Quenched free energy of a disordered Ising chain in a field

Ising spins ± sit on an infinite chain. A step adds a spin, with weight x if it equals the last one, times u if it is + or v if it is −. Steps are independently of type A with (x, v) = (4, 4) or B with (x, v) = (6, 3), equally likely, and u = 1 throughout. Bound γ = lim ⟨ln Z⟩/N = −βf per step.

Bounds are rounded outwards (lower ones down, upper ones up), as are the least and greatest ratios below. Gaps come from the printed numbers.

The state is the last spin, + or −. From the old state (row) to the new (column), the transfer matrices are A = [4 4; 1 16] and B = [6 3; 1 18].

By Jensen, averaging Z itself bounds γ from above: (1/2)A + (1/2)B = [10 7; 2 34]/2 has the characteristic polynomial 2λ² − 44λ + 163 and top eigenvalue (22 + √158)/2 ≈ 17.2849, so γ ≤ 2.8499. Multiplying each type's matrix by some c > 0 only adds ⟨ln c⟩ to γ, but can improve this annealed bound (Morita). Annealing shifts the types' frequencies to 0.472 and 0.528, and c = (9, 8) counters that. It gives [84 60; 17 288]/2, with eigenvalue 93 + 2√714 ≈ 146.4416, and subtracting (1/2) ln 9 + (1/2) ln 8 leaves γ ≤ 2.8483. Such weights on runs of 2, 3 and 4 steps give 2.8482880, 2.8482880 and 2.8482880. From below, ln Z is convex in the entries' logarithms, so each entry may be replaced by its geometric mean: [4.89898 3.46410; 1 16.9706] has eigenvalue 17.2510, and γ ≥ 2.8478.

End the product of matrices with the column e = (1, 4), which doesn't change γ. A step M after the k steps W multiplies Z by a weighted mean of the ratios of WMe's components to We's, whatever came earlier. So the mean logarithms of the least and greatest ratio bound γ.
k = 0: Ae = (20, 65): 65/4 to 20; Be = (18, 73): 18 to 73/4. So (1/2) ln(65/4) + (1/2) ln 18 ≤ γ ≤ (1/2) ln 20 + (1/2) ln(73/4), or 2.839 ≤ γ ≤ 2.950.
k = 1: AAe = (340, 1060): 212/13 to 17; ABe = (364, 1186): 91/5 to 1186/65; BAe = (315, 1190): 1190/73 to 35/2; BBe = (327, 1332): 109/6 to 1332/73. So (1/4) ln(212/13) + (1/4) ln(91/5) + (1/4) ln(1190/73) + (1/4) ln(109/6) ≤ γ ≤ (1/4) ln 17 + (1/4) ln(1186/65) + (1/4) ln(35/2) + (1/4) ln(1332/73), or 2.845 ≤ γ ≤ 2.876.
k = 2: AAAe = (5600, 17300): 865/53 to 280/17; AABe = (6200, 19340): 310/17 to 967/53; ABAe = (6020, 19355): 16.319 to 215/13; ABBe = (6636, 21639): 237/13 to 18.246; BAAe = (5220, 19420): 16.319 to 116/7; BABe = (5742, 21712): 638/35 to 18.246; BBAe = (5460, 21735): 16.317 to 16.698; BBBe = (5958, 24303): 18.220 to 18.246. The unrounded ratios give 2.8476 ≤ γ ≤ 2.8558.
k = 3: AAAAe = (91600, 282400): 16.323 to 229/14; AAABe = (102160, 315640): 1277/70 to 18.246; AABAe = (101500, 315700): 16.323 to 1015/62; AABBe = (113100, 352860): 1131/62 to 18.246; ABAAe = (98560, 315940): 16.323 to 704/43; ABABe = (109816, 353134): 18.241 to 18.246; ABBAe = (108780, 353220): 16.323 to 1295/79; ABBBe = (121044, 394806): 1441/79 to 18.246; BAAAe = (85500, 317000): 16.323 to 475/29; BAABe = (95220, 354320): 529/29 to 18.246; BABAe = (94185, 354410): 16.323 to 16.403; BABBe = (104733, 396138): 18.239 to 18.246; BBAAe = (89580, 354780): 16.322 to 1493/91; BBABe = (99588, 396558): 18.239 to 18.246; BBBAe = (97965, 396690): 16.322 to 16.443; BBBBe = (108657, 443412): 18.237 to 18.246. The unrounded ratios give 2.8481 ≤ γ ≤ 2.8503.

Gaps are relative to the plain annealed bound's excess over the last row's midpoint, 0.0016.
k | sequences | γ ≥ | γ ≤ | gap | time
3 | 16 | 2.8481 | 2.8503 | 138% | <0.01 s
4 | 32 | 2.84824 | 2.84884 | 38% | <0.01 s
5 | 64 | 2.84827 | 2.84844 | 11% | <0.01 s
6 | 128 | 2.848284 | 2.848328 | 2.8% | <0.01 s
7 | 256 | 2.848287 | 2.848299 | 0.75% | <0.01 s
8 | 512 | 2.8482877 | 2.8482909 | 0.20% | <0.01 s
10 | 2,048 | 2.84828796 | 2.84828820 | 0.015% | 0.01 s

The periodic chain AB = [28 84; 22 291] grows at 2.8483 per step, above γ. Long pure stretches, with eigenvalues 10 + 2√10 and 12 + √39, give 2.84828, below γ.